Testing second-order perturbation theory for a hindered plane rotor

(a) A plane rotor has H = −d²/dθ² + V with V = −3 cos θ − cos 2θ, on 2π-periodic functions and in units of its rotational constant. E₀ is its lowest energy. Let C be the energy through second order in P = V. First order is too high and the second-order term is negative, which suggests E₀ ≥ C. Prove or refute this.
(b) As in (a), with V = −3 cos θ − 6 cos 2θ.

Bounds are rounded outwards (lower ones down, upper ones up). Gaps and percentages come from the rounded numbers as printed.

(a) The ground state has no node, so work among states even in θ. With c = cos θ ∈ [−1, 1], V = −2c² − 3c + 1.

Without P = −2c² − 3c + 1 the state is φ = 1, at energy 0. Averaging over the normalized measure, ⟨cⁿ⁺²⟩/⟨cⁿ⟩ = (n + 1)/(n + 2) and odd moments vanish, so ⟨c²⟩ = 1/2 and ⟨c⁴⟩ = 3/8. Then the first order is ⟨−2c² − 3c + 1⟩ = −1 + 1 = 0. The correction gφ solves −g″ = 2c² + 3c − 1, and matching powers gives g = c²/2 + 3c. The second order is
  ⟨gP⟩ = ⟨−c⁴ − 15c³/2 − 17c²/2 + 3c⟩ = −3/8 − 17/4 = −37/8
so C = −37/8 = −4.625.

For real W(θ), integrating ‖ψ′ + Wψ‖² by parts gives H = A†A + U, with A = d/dθ + W and U = V + W′ − W². As A†A ≥ 0, E₀ ≥ inf U, and a number lies under U if the difference can be written with no negative term. With W = a sin θ, U = (a² − 2)c² + (a − 3)c + 1 − a², and inf U is largest near a = 1.67. For W = (5/3) sin θ,
  W′ = 5c/3 and W² = 25/9 − 25c²/9
  U = 7c²/9 − 4c/3 − 16/9
  U + 148/63 = 7c²/9 − 4c/3 + 4/7 = (7/9)(c − 6/7)² ≥ 0
so E₀ ≥ −148/63 > −2.350. That exceeds C, so the claim is true here.

Upper bound. The mean energy of any trial state is at least E₀. Take ψ = 1 + c, so that ψ′ = −sin θ. Averaging over the normalized measure, ⟨cⁿ⁺²⟩/⟨cⁿ⟩ = (n + 1)/(n + 2) and odd moments vanish, so ⟨c²⟩ = 1/2 and ⟨c⁴⟩ = 3/8. Then
  norm = ⟨c² + 2c + 1⟩ = 1/2 + 1 = 3/2
  kinetic = ⟨−c² + 1⟩ = −1/2 + 1 = 1/2
  potential = ⟨−2c⁴ − 7c³ − 7c² − c + 1⟩ = −3/4 − 7/2 + 1 = −13/4
and E₀ ≤ (1/2 − 13/4)/(3/2) = −11/6 < −1.833.

A more flexible state does better. Take ψ = 1 + 3c + 2c², so that ψ′ = (−4c − 3) sin θ. With ⟨c⁶⟩ = 5/16 as well,
  norm = ⟨4c⁴ + 12c³ + 13c² + 6c + 1⟩ = 3/2 + 13/2 + 1 = 9
  kinetic = ⟨−16c⁴ − 24c³ + 7c² + 24c + 9⟩ = −6 + 7/2 + 9 = 13/2
  potential = ⟨−8c⁶ − 36c⁵ − 58c⁴ − 39c³ − 7c² + 3c + 1⟩ = −5/2 − 87/4 − 7/2 + 1 = −107/4
and E₀ ≤ (13/2 − 107/4)/9 = −9/4 = −2.25.

So −2.350 ≤ E₀ ≤ −2.250, a gap of 5.9% of the zero-point energy (1.69). Numerically (uncertified) E₀ ≈ −2.3096. On the same scale the lower bound misses it by 2.4%, and the upper bounds −1.833 and −2.250 by 28% and 3.5%. C = −4.625 lies below the numerical E₀ by 137% of that scale.

(b) With c = cos θ ∈ [−1, 1], V = −12c² − 3c + 6.

Without P = −12c² − 3c + 6 the state is φ = 1, at energy 0. Averaging over the normalized measure, ⟨cⁿ⁺²⟩/⟨cⁿ⟩ = (n + 1)/(n + 2) and odd moments vanish, so ⟨c²⟩ = 1/2 and ⟨c⁴⟩ = 3/8. Then the first order is ⟨−12c² − 3c + 6⟩ = −6 + 6 = 0. The correction gφ solves −g″ = 12c² + 3c − 6, and matching powers gives g = 3c² + 3c. The second order is
  ⟨gP⟩ = ⟨−36c⁴ − 45c³ + 9c² + 18c⟩ = −27/2 + 9/2 = −9
so C = −9.

With W = a sin θ, U = (a² − 12)c² + (a − 3)c + 6 − a², and inf U is largest near a = 3.00. For W = 3 sin θ,
  W′ = 3c and W² = 9 − 9c²
  U = −3c² − 3
  U + 6 = 3 − 3c² = 3(1 − c²) ≥ 0
so E₀ ≥ −6. That exceeds C, so the claim is true here.

Upper bound. Take ψ = 1 + 2c, so that ψ′ = −2 sin θ. Averaging over the normalized measure, ⟨cⁿ⁺²⟩/⟨cⁿ⟩ = (n + 1)/(n + 2) and odd moments vanish, so ⟨c²⟩ = 1/2 and ⟨c⁴⟩ = 3/8. Then
  norm = ⟨4c² + 4c + 1⟩ = 2 + 1 = 3
  kinetic = ⟨−4c² + 4⟩ = −2 + 4 = 2
  potential = ⟨−48c⁴ − 60c³ + 21c + 6⟩ = −18 + 6 = −12
and E₀ ≤ (2 − 12)/3 = −10/3 < −3.33.

A more flexible state does better. Take ψ = 1 + 16c + 20c², so that ψ′ = (−40c − 16) sin θ. With ⟨c⁶⟩ = 5/16 as well,
  norm = ⟨400c⁴ + 640c³ + 296c² + 32c + 1⟩ = 150 + 148 + 1 = 299
  kinetic = ⟨−1600c⁴ − 1280c³ + 1344c² + 1280c + 256⟩ = −600 + 672 + 256 = 328
  potential = ⟨−4800c⁶ − 8880c⁵ − 3072c⁴ + 2568c³ + 1668c² + 189c + 6⟩ = −1500 − 1152 + 834 + 6 = −1812
and E₀ ≤ (328 − 1812)/299 = −1484/299 < −4.96.

So −6.00 ≤ E₀ ≤ −4.96, a gap of 30% of the zero-point energy (3.43). Numerically (uncertified) E₀ ≈ −5.571. On the same scale the lower bound misses it by 13%, and the upper bounds −3.33 and −4.96 by 65% and 18%. C = −9 lies below the numerical E₀ by 99.97% of that scale.